The order of the levels of the arctan-regularized Coulomb potential

In the continuum in three dimensions, H = −½∇² + V(r) in atomic units, with V(r) = −arctan(4r)/r. A level's label starts with its number of radial nodes plus ℓ + 1. In what order do the lowest levels come, and how short a proof does each step have?

Bounds are rounded outwards (lower ones down, upper ones up), and each staircase's heights away from the curve that it bounds, sometimes with an extra margin. Gaps between levels come from the printed numbers.

At a fixed energy ε, w = √r times the radial function obeys w″ = Qw in the variable ln r, with Q = (ℓ + ½)² + 2r²(V − ε). By Sturm's theorem its zeros count the sector's levels below ε, and raising Q can only remove zeros. So a staircase above Q can prove that one level is below ε, and a staircase below Q that the next is above. The table lists consecutive levels from a validated integration, with the running number of states, not counting spin. It then gives the gap to the next level, between the middles of their intervals and relative to the lower one's binding energy, a separating ε, and the fewest steps found for the two staircases, with at most 60 each and round radii.

level | E between | states | gap | ε | steps
1s | −0.7098 and −0.7097 | 1 | 63% | −0.4 | 5 + 3
2p | −0.2653 and −0.2652 | 4 | 13% | −0.25 | 22 + 26
2s | −0.2297 and −0.2296 | 5 | 44% | −0.16 | 8 + 3
3d | −0.12855 and −0.12854 | 10 | 3.7% | – | none found
3p | −0.12384 and −0.12383 | 13 | 9.4% | −0.118 | 38 + 52
3s | −0.1122 and −0.1121 | 14 | 34% | −0.086 | 11 + 3
4f | −0.074452 and −0.074451 | 21 | 1.3% | – | none found
4d | −0.073466 and −0.073465 | 26 | 2.8% | – | none found
4p | −0.07142 and −0.07141 | 29 | – | – | –

Three of these pairs of staircases are written out below. On a step of height ±k², let a be k times its length in ln r. Then y = w′/w becomes k(y + k tanh a)/(k + y tanh a) for +k², and k(y − k tan a)/(k + y tan a) for −k². A finite first step starts w at y = k, and the last step adds a zero if it's entered with y < −k. A wall is an infinitely high step, which starts w at zero or ends the count. Each row gives the radius where a step ends, its height (proved in interval arithmetic), a, the new y and the zeros so far. The proof itself uses unrounded a and y.

For 1s < −0.4, Q = 0.25 + 0.8r² − 2r arctan(4r), and a staircase above Q must give at least one zero:
r | height | a | y | zeros
0.47 | 0.26 | – | 0.5099 | 0
0.93 | −0.59 | 0.5242 | 0.04756 | 0
2.95 | −1.49 | 1.409 | −6.002 | 0
5.4 | 7.12 | 1.613 | 3.283 | 1
∞ | wall | – | – | 1

For 2p > −0.4, Q = 2.25 + 0.8r² − 2r arctan(4r), and a staircase below Q must give no zeros:
r | height | a | y | zeros
0.86 | 0.626 | – | 0.7912 | 0
6.5 | −0.337 | 1.174 | −0.1398 | 0
∞ | 16.129 | – | k ≈ 4.016 | 0

For 2s < −0.16, Q = 0.25 + 0.32r² − 2r arctan(4r), and a staircase above Q must give at least two zeros:
r | height | a | y | zeros
0.39 | 0.26 | – | 0.5099 | 0
0.67 | −0.48 | 0.3749 | 0.1840 | 0
1.05 | −1.23 | 0.4983 | −0.3847 | 0
3.3 | −2.2 | 1.699 | 3.698 | 1
6.5 | −6.13 | 1.678 | −2.075 | 1
8.4 | −3.06 | 0.4486 | −6.799 | 1
13.5 | 16.66 | 1.937 | 4.823 | 2
∞ | wall | – | – | 2

For 3d > −0.16, Q = 6.25 + 0.32r² − 2r arctan(4r), and a staircase below Q must give no zeros:
r | height | a | y | zeros
2.45 | 0.972 | – | 0.9859 | 0
9.1 | −0.962 | 1.287 | −0.5346 | 0
∞ | 4.66 | – | k ≈ 2.159 | 0

For 3s < −0.086, Q = 0.25 + 0.172r² − 2r arctan(4r), and a staircase above Q must give at least three zeros:
r | height | a | y | zeros
0.32 | 0.3 | – | 0.5477 | 0
0.54 | −0.3 | 0.2866 | 0.2984 | 0
0.85 | −0.9 | 0.4304 | −0.1199 | 0
1.25 | −1.8 | 0.5174 | −0.9308 | 0
3.2 | −2.9 | 1.601 | 2.905 | 1
4.7 | −7.5 | 1.053 | −0.6639 | 1
13.5 | −10.2 | 3.370 | −1.477 | 2
15.5 | −6.6 | 0.3549 | −3.087 | 2
18.5 | 1.5 | 0.2167 | −6.113 | 2
24.5 | 27.1 | 1.462 | 26.35 | 3
∞ | wall | – | – | 3

For 4f > −0.086, Q = 12.25 + 0.172r² − 2r arctan(4r), and a staircase below Q must give no zeros:
r | height | a | y | zeros
5 | 1.34 | – | 1.158 | 0
15 | −1.6 | 1.390 | −0.9586 | 0
∞ | 4.32 | – | k ≈ 2.078 | 0